Vibrational levels v = 0 to 7 of ²³Na¹⁰⁹Ag

The ¹Σ⁺ state of ²³Na¹⁰⁹Ag, not rotating, is modelled in cm⁻¹ on the whole line by

H = −0.7354 d²/dx² + V, V = 13450y² − 1000y³ + 2500y⁴ − 300y⁵, y = 1 − e⁻ˣ < 1.

Here x = 0.91(r − 2.667) for a bond length r in Å, and the reduced mass 18.983 u gives the kinetic coefficient K = 0.7354. V was fitted to CCSD(T)/def2-TZVPP energies from 2.33 to 3.18 Å (rms error 0.5 cm⁻¹ about its unrounded minimum) and made to keep a single well outside that range; the rounded numbers define H.

Enclose the eigenvalues E₀ < … < E₇. Could a single Morse curve have these 8 levels? All claims are about this model, not about experiment.

Bounds, including derived ones and any figure marked "at least", are rounded outwards (lower ones down, upper ones up). Unless stated otherwise, widths and differences come from the printed numbers.

A lower bound on E₇ from a trial function needs one on E₈ first. The Morse curve M = 13580(y − 0.0018)² − 6 lies under V, since V − M ≈ 5.956 + 48.89y − 130y² − 1000y³ + 2500y⁴ − 300y⁵ is never negative for y ≤ 1 (Sturm's theorem). Its levels, 199.5075(v + ½) − 0.7354(v + ½)² − 6, are lower bounds by the min–max principle: E₀ ≥ 93.5, E₁ ≥ 291.6, E₂ ≥ 488.1, E₃ ≥ 683.2, E₄ ≥ 876.8, E₅ ≥ 1069.0, E₆ ≥ 1259.7, E₇ ≥ 1448.9 and E₈ ≥ 1636.6.

As trial functions take φ_v = exp(−(135.47 − v)x − 136.3e⁻ˣ) L_v^(270.94 − 2v)(272.6e⁻ˣ), with L a Laguerre polynomial. They are the eigenfunctions of a Morse curve close to 13662(y − 0.00242)², and their mean energies ε and variances σ² are rational. Kato's inequalities, ε − σ²/(β − ε) ≤ E_v ≤ ε + σ²/(ε − α) for E_(v−1) ≤ α < ε < β ≤ E_(v+1), pass each level's best bound so far to its neighbour. Going down, the first step is 1456.8191 − 67.730/(1636.6 − 1456.8191) for E₇. Going up from E₀ ≤ 99.411, the first step is 297.0400 + 25.896/197.629 for E₁.

v | ε | σ² | lower | upper
0 | 99.4110 | 11.64 | 99.352 | 99.411
1 | 297.0400 | 25.896 | 296.908 | 297.172
2 | 493.4370 | 29.045 | 493.288 | 493.585
3 | 688.5983 | 26.450 | 688.461 | 688.734
4 | 882.5205 | 23.543 | 882.398 | 882.643
5 | 1075.2003 | 25.800 | 1075.065 | 1075.335
6 | 1266.6343 | 38.705 | 1266.430 | 1266.837
7 | 1456.8191 | 67.730 | 1456.442 | 1457.176

Lehmann's method uses all functions at once: if (H − λ)(H − 1636.6) is negative on a j-dimensional space, at least j levels lie between λ and 1636.6, and as at most 8 lie below that, E_(8−j) > λ. Take exp(−(128.47 + k)x − 136.3e⁻ˣ) for k = 0, …, N − 1, which span φ₀ to φ₇ at N = 8. With Ritz values from above, the widths for some of the levels, in parts per million of the fundamental (197.7 cm⁻¹), are as follows. The first row is the table above, and the others are taken before rounding. Only the first row's time includes optimizing the exponents.

functions | E₀ | E₁ | E₃ | E₅ | E₆ | E₇ | time
one each | 300 | 1300 | 1400 | 1400 | 2100 | 3700 | 700 ms
N = 8 | <0.001 | 0.0062 | 5.2 | 170 | 410 | 1600 | 7 ms
N = 12 | <0.001 | <0.001 | <0.001 | 0.024 | 0.19 | 5.8 | 10 ms
N = 16 | <0.001 | <0.001 | <0.001 | <0.001 | <0.001 | <0.001 | 20 ms

For v = 2, 3 and 4, ε is provably below E_v (by up to 0.013), so the mean alone would have been a false upper bound. The best of these enclosures for ²³Na¹⁰⁹Ag, rounded outwards, are:

v | E_v | E_v − 2E_(v−1) + E_(v−2)
0 | [99.35583, 99.35584] | –
1 | [297.02122, 297.02123] | –
2 | [493.44096, 493.44097] | [−1.24567, −1.24563]
3 | [688.61136, 688.61137] | [−1.24936, −1.24932]
4 | [882.52881, 882.52882] | [−1.25297, −1.25293]
5 | [1075.18979, 1075.18980] | [−1.25649, −1.25645]
6 | [1266.59082, 1266.59083] | [−1.25997, −1.25993]
7 | [1456.72852, 1456.72853] | [−1.26335, −1.26331]

A Morse spectrum has equal second differences, so these levels are not one. Extrapolating it from the lowest three gives 21E₂ − 35E₁ + 15E₀ for v = 7. That lies in [1456.85456, 1456.85527], and is too high by at least 0.12 cm⁻¹.

Gaps and ratios use the printed bounds unless stated. Intermediate decimals and uncertified values are each rounded from full precision.